Young-diagram inequalities for an SU(3) strip with three sites, one triangle and one hexagon per cell

For each n ∈ ℤ, the sites aₙ, bₙ and cₙ have three states (colours), P swaps two sites, and

H = Σₙ [2 [P(aₙ, bₙ) + P(aₙ, bₙ₊₁)] − 2 [P(aₙ, cₙ) + P(bₙ, cₙ)] + P(cₙ, aₙ₊₂)].

Bound the ground-state energy per cell, e, in exact rationals.

Bounds and percentage ranges are rounded outwards (lower ends down, upper ends up), but values after ≈ are rounded to the nearest. The gap and percentages come from the printed bounds.

Averaged over n, let x = ⟨P(aₙ, bₙ)⟩, y = ⟨P(aₙ, cₙ)⟩, z = ⟨P(aₙ, bₙ₊₁)⟩, u = ⟨P(bₙ, cₙ)⟩ and v = ⟨P(cₙ, aₙ₊₂)⟩, so that e = 2x − 2y + 2z − 2u + v. A block here is two groups of sites, with one coupling inside each and one between them. The sum P(A) of all swaps in a group equals Σ(column − row) over the boxes of its Young diagram, which has at most three rows and is written by row lengths. The swaps across are P(A; B) = P(A ∪ B) − P(A) − P(B), and α⊗β → γ gives the diagrams of A, B and A ∪ B. A block's lowest level is a linear inequality on the means, and a linear program combines these.

Single bonds give x ≥ −1, y ≤ 1, z ≥ −1, u ≤ 1 and v ≥ −1, so e ≥ −2 − 2 − 2 − 2 − 1 = −9.

Blocks of three sites:
- −2P(a₁, b₁; c₁) + P(a₁, b₁) is least for [11]⊗[1] → [21], at −2(0 + 1) + (−1) = −3, tied with [2]⊗[1] → [3], so x − 2y − 2u ≥ −3 (the last optimum had −5).
Then e = x + (x − 2y − 2u) + 2z + v ≥ −1 − 3 − 2 − 1 = −7. An optimal point is x = −1, y = 1, z = −1, u = 0, v = −1.

Blocks of four sites:
- P(c₁, b₃, b₄; a₃) is least for [21]⊗[1] → [211], at −2 − 0 = −2, so x + z + v ≥ −2 (was −3).
Then e = (x − 2y − 2u) + (x + z + v) + z ≥ −3 − 2 − 1 = −6. An optimal point is x = −1, y = 1, z = −1, u = 0, v = 0. Such blocks of five or six gain nothing in x, y, z, u and v alone.

All two-group blocks of up to six among nine consecutive sites (ordered a₁, b₁, c₁, a₂, …), with 24 unknowns, stay at −6.

From above, take products of antisymmetrized blocks. A swap is −1 inside one, and between blocks its mean is the chance of equal colours. Periods of 1, 2, 3 and 4 cells were searched.
- Single sites, repeated every cell: give colour 1 to a₁ and colour 2 to b₁, c₁. Then x = 0, y = 0, z = 0, u = 1 and v = 0, so e ≤ −2.
- Pairs, repeated every three cells: antisymmetrize a₁b₁ in colours {1, 2}, a₂b₂ in colours {1, 3} and a₃b₃ in colours {2, 3}; give colour 1 to c₁, colour 2 to c₃ and colour 3 to c₂. Then x = −1, y = 1/2, z = 1/4, u = 1/2 and v = 0, so e ≤ −7/2 = −3.5.
- Up to three sites, repeated every cell: antisymmetrize c₁a₃b₃ in a singlet. Then x = −1, y = 1/3, z = 1/3, u = 1/3 and v = −1, so e ≤ −11/3 ≈ −3.6667.

Numerically, weighted clusters of 9 sites certify e ≥ −5.395 (1 s for the best cluster tried), and a matrix-product state of bond dimension 32 certifies e ≤ −4.839 (6 s). The gap between the rational bounds −6 and −11/3 is 2.33, about 45% of the best upper bound's depth below the infinite-temperature energy of 1/3. By the numerical bounds, the rational lower bound's own error is 25 to 50% of that gap.

The matrix-product state has x = −0.494, y = 0.553, z = −0.628, u = 0.575 and v = −0.339 (uncertified). Its excess over −6, which includes its own error, is the sum of each inequality's slack times its multiplier:

inequality | slack | multiplier | product
x − 2y − 2u ≥ −3 | 0.250 | 1 | 0.250
x + z + v ≥ −2 | 0.539 | 1 | 0.539
z ≥ −1 | 0.372 | 1 | 0.372

These products, from the rounded means, add up to 1.161.

With coupling J on the v bonds, e = 2x − 2y + 2z − 2u + Jv. The inequalities above give:

J | optimal x, y, z, u, v | e ≥
0 to 1 | −1, 0, −1, 1, 0 | −6
1 to 8 | 0, 1/2, −1, 1, −1 | −5 − J